Moment hierarchy for a compass–Heisenberg-type model on the simple cubic lattice, K = −1, J = −0.1

Spins 1/2 with Pauli matrices σ = (X, Y, Z) sit on the infinite simple cubic lattice. Its 3D cell has two sites (A1, A2), and A2(0,0,−1) is A2 shifted by (0,0,−1) cells. Each cell's six bonds are equivalent, with K = −1: x-bonds A1–A2(0,0,−1), A1–A2(−1,0,−1), A1–A2(−1,1,−1); y-bonds A1–A2, A1–A2(0,1,0), A1–A2(−1,1,0).
H = Σ K σᵞᵢσᵞⱼ + J Σ σᵢ·σⱼ counts each bond once, with J = −0.1. Here γ is the bond's own axis. Bound the ground-state energy per site, e.

Bounds and proved ranges are rounded outwards (lower ends down, upper ends up). Gaps and percentages come from the printed numbers.

Let k be the mean of ⟨σᵞσᵞ⟩ over the bonds and c that of ⟨σ·σ⟩ over the bonds. Then e = −3k − 0.3 c. A symmetry that permutes the bonds' axes permutes X, Y and Z with them, by a rotation that includes time reversal if the permutation is odd. One bond is diagonal in Bell states, with levels 1.3, 0.9, −1.1, −1.1. Term by term, e ≥ −3 × 1.1 = −3.3000.

Any state bounds e from above. These repeat a unit along the given cell vectors, perhaps with commuting or disjoint gates on top, so that interval arithmetic can evaluate them on the infinite lattice.
optimized unit | repeated by | e ≤
two unentangled spins | (1,0,0) (0,1,0) (0,0,1) | −1.8 + 10⁻⁶
two spins with 6 commuting gates exp(−iθSᶻSᶻ), one a bond, in local axes | (1,0,0) (0,1,0) (0,0,1) | −1.9049
one 16-site cluster | (2,−1,1) (1,1,0) (0,2,2) | −1.8642
one 16-site cluster joined by four 4-site gates | (2,−2,0) (1,1,2) (0,1,−1) | −1.8968

The matrix ⟨P†Q⟩ over any list of operators is positive semidefinite in every state. A ground state averaged over symmetries keeps its energy, so entries can be equated under translations and 24 point operations, and many vanish or coincide by spin symmetries and time reversal. Optimizing over the remaining entries, or moments, is a semidefinite program, whose dual certificate is verified in interval arithmetic. The list is centred on A1, with 1 included, and reach is the sum of an operator's sites' distances from the centre, in bonds. For example, with A1, A2(0,0,−1), A2, A2(−1,0,−1) as sites 0 to 3, the matrix's real part includes
P \ Q | X₀ | X₁ | X₂ | iZ₀Y₂ | iZ₀Y₃
X₀ | 1 | k | ⟨X₀X₂⟩ | k | ⟨X₀X₂⟩
X₁ | k | 1 | ⟨X₁X₂⟩ | 0 | 0
X₂ | ⟨X₀X₂⟩ | ⟨X₁X₂⟩ | 1 | −⟨Z₀Z₂⟩ | 0
iZ₀Y₂ | k | 0 | −⟨Z₀Z₂⟩ | 1 | ⟨X₁X₂⟩
iZ₀Y₃ | ⟨X₀X₂⟩ | 0 | 0 | ⟨X₁X₂⟩ | 1

rung | operators added (how many) | moments | e ≥ | relative gap to −1.9049 | uncertified k, c | seconds
1 | X, Y, Z to reach 1 (21); H's own bond strings to reach 1 (18) | 9 | −2.1544 | 13% | 0.63, 0.90 | <0.1
2 | X, Y, Z to reach 2 (75) | 40 | −2.1544 | 13% | 0.63, 0.90 | <0.1
3 | other Pauli strings on bonds to reach 3 (216) | 322 | −2.0034 | 5.2% | 0.57, 0.93 | 0.2
4 | products of spins two steps apart to reach 2 (297) | 1314 | −1.9750 | 3.7% | 0.57, 0.93 | 1
5 | three-spin products to reach 2 (405) | 1314 | −1.9620 | 3.0% | 0.56, 0.92 | 4
6 | X, Y, Z to reach 5 (693) | 6918 | −1.9437 | 2.0% | 0.56, 0.93 | 82
Three-spin products live on connected triples.

Starting from rung 5's −1.9620, each group of operators is either dropped or extended by one shell, and the extensions' gains were used to choose rung 6:
operators | e ≥ if dropped | next reach (how many) | moments | e ≥ if extended
X, Y, Z | −1.9741 | 3 (189) | 2045 | −1.9524
H's own bond strings | −1.9620 | 3 (108) | 1878 | −1.9615
other Pauli strings on bonds | −1.9789 | not run | – | –
products of spins two steps apart | −1.9724 | not run | – | –
three-spin products | −1.9750 | not run | – | –
Dropping other Pauli strings on bonds costs most, 0.0169 or 30% of that rung's gap. Of the extensions that were run, that of X, Y, Z gains most, 0.0096 or 17% of that rung's gap.

Rung 6 raises the −3.3000 found by hand to −1.9437, with a separate certificate that isn't printed. So −1.9437 ≤ e ≤ −1.9049, which is 0.1049 to 0.1437 below the unentangled state's −1.8. Diagonalizing 16 sites with periods (2,−2,0) (1,1,2) (0,1,−1) gives an uncertified −1.9491, which the lower bound rules out for the infinite lattice. Minimizing and maximizing a mean under rung 5 and e ≤ −1.9049 bounds it too.
symmetry-averaged mean | rung 6, uncertified | best trial state | proved range
k | 0.555 | 0.540 | 0.535 to 0.570
c | 0.927 | 0.952 | 0.658 to 0.997

At other values of J, rung 5 and a state with commuting gates, its repeating unit and angles chosen afresh for each row, give these bounds, beside the rung's uncertified means:
J | e ≥ | e ≤ | relative gap | k | c
−0.7 | −3.7083 | −3.6573 | 1.4% | 0.55 | 0.99
−0.5 | −3.1179 | −3.0675 | 1.6% | 0.55 | 0.98
−0.3 | −2.5328 | −2.4822 | 2.0% | 0.55 | 0.97
0.1 | −1.6254 | −1.5811 | 2.8% | 0.56 | 0.19
0.3 | −1.5426 | −1.5220 | 1.4% | 0.54 | 0.10
0.7 | −2.1349 | −2.1339 | 0.047% | −0.06 | −1.10